The hyperfine ground state of an organic triplet with 14 nuclei

A spin 1, S₁, has H = Σ A S₁·I (model values, MHz) with 1 × ¹H (I = 1/2, A = 12), 2 × ¹H (I = 1/2, A = 6), 2 × ¹³C (I = 1/2, A = 5), 4 × ¹H (I = 1/2, A = −1), 2 × ¹H (I = 1/2, A = −20), 1 × ¹³C (I = 1/2, A = −40) and 2 × ¹⁴N (I = 1, A = −50). Bound the lowest energy E₀.

Bounds are rounded outwards (lower ones down, upper ones up), term by term in the sums for δ. Errors come from the printed bounds.

E₀ is at least the sum of the minima of H's parts, and for spins a ≤ b a dot product lies between −a(b+1) and ab. Nucleus by nucleus, E₀ ≥ −12×(1/2)×(1 + 1) − 2×6×(1/2)×(1 + 1) − 2×5×(1/2)×(1 + 1) − 4×1×1×(1/2) − 2×20×1×(1/2) − 40×1×(1/2) − 2×50×1×1 = −176.

Call the groups' total spins S₂ to S₈. A star of bonds has no sign problem, so by Perron–Frobenius the ground state has each at its largest size, K = 1/2 for S₂, 2×1/2 = 1 for S₃, 2×1/2 = 1 for S₄, 4×1/2 = 2 for S₅, 2×1/2 = 1 for S₆, 1/2 for S₇ and 2×1 = 2 for S₈. Lieb–Mattis gives its total spin, S = |1/2 + 1 + 1 − 2 − 1 − 1/2 − 2 − 1| = 4. The collinear state gives E₀ ≤ −1×(12×1/2 + 6×1 + 5×1 + 1×2 + 20×1 + 40×1/2 + 50×2) = −159, and group by group E₀ ≥ −12×(1/2)×(1 + 1) − 6×1×(1 + 1) − 5×1×(1 + 1) − 1×1×2 − 20×1×1 − 40×1×(1/2) − 50×1×2 = −176.

Slice the couplings into nested layers, each with one coupling to a sum of spins S(…):
  6 S₁·S₂ ≥ −6×(1/2)×(1 + 1) = −6
  S₁·S(2,3) ≥ −1×1×(3/2 + 1) = −2.5
  5 S₁·S(2,3,4) ≥ −5×1×(5/2 + 1) = −17.5
  −S₁·S₅ ≥ −1×1×2 = −2
  −20 S₁·S₆ ≥ −20×1×1 = −20
  −40 S₁·S₇ ≥ −40×1×(1/2) = −20
  −50 S₁·S₈ ≥ −50×1×2 = −100
So E₀ ≥ −168.

The negative couplings give at least −142, and the positive ones can be treated better. Split S₁ into 2 spins 1/2, and minimize each alone. For spin 1/2 and A > 0 the ground state has every group up and the central spin down, mixed with single flip-flops. Its energy is −ΣAK/2 − δ, where the secular equation reads δ = Σ A²K/(2ΣAK + 2δ − A). Here 2ΣAK = 34 and A²K = 12²×1/2 = 72, 6²×1 = 36, 5²×1 = 25. The right side falls with δ, so upper and lower bounds alternate, starting from half the largest A:
  δ ≤ 6 gives δ ≥ 72/34 + 36/40 + 25/41 ≥ 2.117 + 0.9 + 0.609 = 3.626
  δ ≥ 3.626 gives δ ≤ 72/29.252 + 36/35.252 + 25/36.252 ≤ 2.462 + 1.022 + 0.69 = 4.174
  δ ≤ 4.174 gives δ ≥ 72/30.348 + 36/36.348 + 25/37.348 ≥ 2.3724 + 0.9904 + 0.6693 = 4.0321
  δ ≥ 4.0321 gives δ ≤ 72/30.0642 + 36/36.0642 + 25/37.0642 ≤ 2.3949 + 0.9983 + 0.6746 = 4.0678
So E₀ ≥ −142 − 2×(34/4 + 4.0678) = −167.1356.

From above, couple spins of sizes a and b to c (a ⊗ b → c), step by step. In a coupled state Sᵢ acts as gᵢS(X) (projection theorem), with g = 1 at first. Joining X to Y adds the energy G times the product S(X)·S(Y), where G = Σ A gᵢgⱼ over the bonds between them:
  Align S(1,6,7,8) to 9/2: g = 1/9 for spin 1/2, 2/9 for spin 1 and 4/9 for spin 2, inner bonds −20×1 − 40×0.5 − 50×2 = −140.
  Align S(2,3,4) to 5/2: g = 1/5 for spin 1/2 and 2/5 for spin 1.
  S(1,6,7,8) with S(2,3,4), 9/2 ⊗ 5/2 → 2: product (6 − 24.75 − 8.75)/2 = −13.75, G = 12×(1/5)×(2/9) + 6×(2/9)×(2/5) + 5×(2/9)×(2/5) = 68/45, energy −187/9; g scales by (24.75 − 13.75)/6 = 11/6 and −5/6.
  S(1,2,3,4,6,7,8) with S₅, 2 ⊗ 2 → 4: product (20 − 6 − 6)/2 = 4, G = −1×(11/27) = −11/27, energy −44/27.
So E₀ ≤ −140 − 187/9 − 44/27 = −4385/27, with S = 4.

Diagonalizing 422 states certifies −162.845 ≤ E₀ ≤ −162.844 MHz. Measured from the upper end, and relative to the 3.844 that it gains below the collinear state, the errors are 342% for nuclei, 342% for groups, 134% for layers, 112% for δ and 11% for the coupled state. At total Sᶻ = 4, ⟨Sᶻ⟩ ≈ 0.829 for S₁, −0.358 for S₂, −0.733 for S₃, −0.738 for S₄, 1.987 for S₅, 0.879 for S₆, 0.429 for S₇ and 1.705 for S₈.